Onsager's bound for 65 ions in a round harmonic trap

65 classical point ions move in three dimensions: 25 of kind A (charge q = 1, stiffness s = 1) and 40 of kind B (charge q = 3, stiffness s = 2). A pair at distance r has the energy qq′/r, and the trap gives each particle qsρ²/2, where ρ is its distance from the centre. Enclose the lowest energy E₀.

Bounds are rounded outwards (lower ones down, upper ones up). Percentage gaps come from the printed bounds.

Onsager's idea is to smear each charge over a ball of radius a. By Newton's theorem that can only lower the repulsions, and it adds the self-energy 3q²/(5a). The result is a charged fluid, whose energy is convex in its density, so it can't lie below the fluid's equilibrium.

The fluid. A layer that encloses the charge y balances at ρ³ = y/s, and adds (3/2)(sy²)^(1/3) per unit charge, whose integral is 0.9(sy⁵)^(1/3). Stiffer kinds lie inside, with empty gaps between them.
kind | y | ρ | energy
B | 0 to 120 | 0 to 3.915 | 3310.46
A | 120 to 145 | 4.932 to 5.254 | 974.31
The total is 4284.77.

Smearing also raises a particle's trap energy by (3/10)qsa². The two costs are least at a³ = q/s, when the ball has the fluid's density, and then total 0.9q²/a. The table uses the unrounded a.
kind | a | cost each | cost in all
A | 1 | 0.9 | 22.50
B | 1.1447 | 7.076 | 283.04
Subtracting 305.54 gives E₀ ≥ 3979.2.

The best of 300 numerical descents gives 3979.2 ≤ E₀ ≤ 3993.3. Its particles lie at these ρ:
kind | fluid | crystal | 2a | median distance to the nearest particle of any kind
A | 4.93–5.25 | 25 at 5.03–5.06 | 2.00 | 2.40
B | 0.00–3.91 | 6 at 1.37–1.39, 34 at 2.97–3.21 | 2.29 | 1.85

Overlapping balls account for 6.0% of the gap (uncertified, from unrounded values): 130 BB pairs within 2.29, the closest at 1.76. The rest is the smeared crystal's energy above the fluid's. Relative to the correlation energy, 291.5, by which the crystal undercuts the 4284.77 of the fluid, the gap is 4.8%. Other shapes, each at its best size, do no better:
smearing | lower bound | gap
hollow spheres | 3963.9 | 10%
Gaussian clouds | 3968.8 | 8.4%
balls of one radius, 1.133 | 3978.8 | 5.0%

By the virial theorem the trap holds a third of E₀, so in any ground state its energy is between 1326.4 and 1331.1.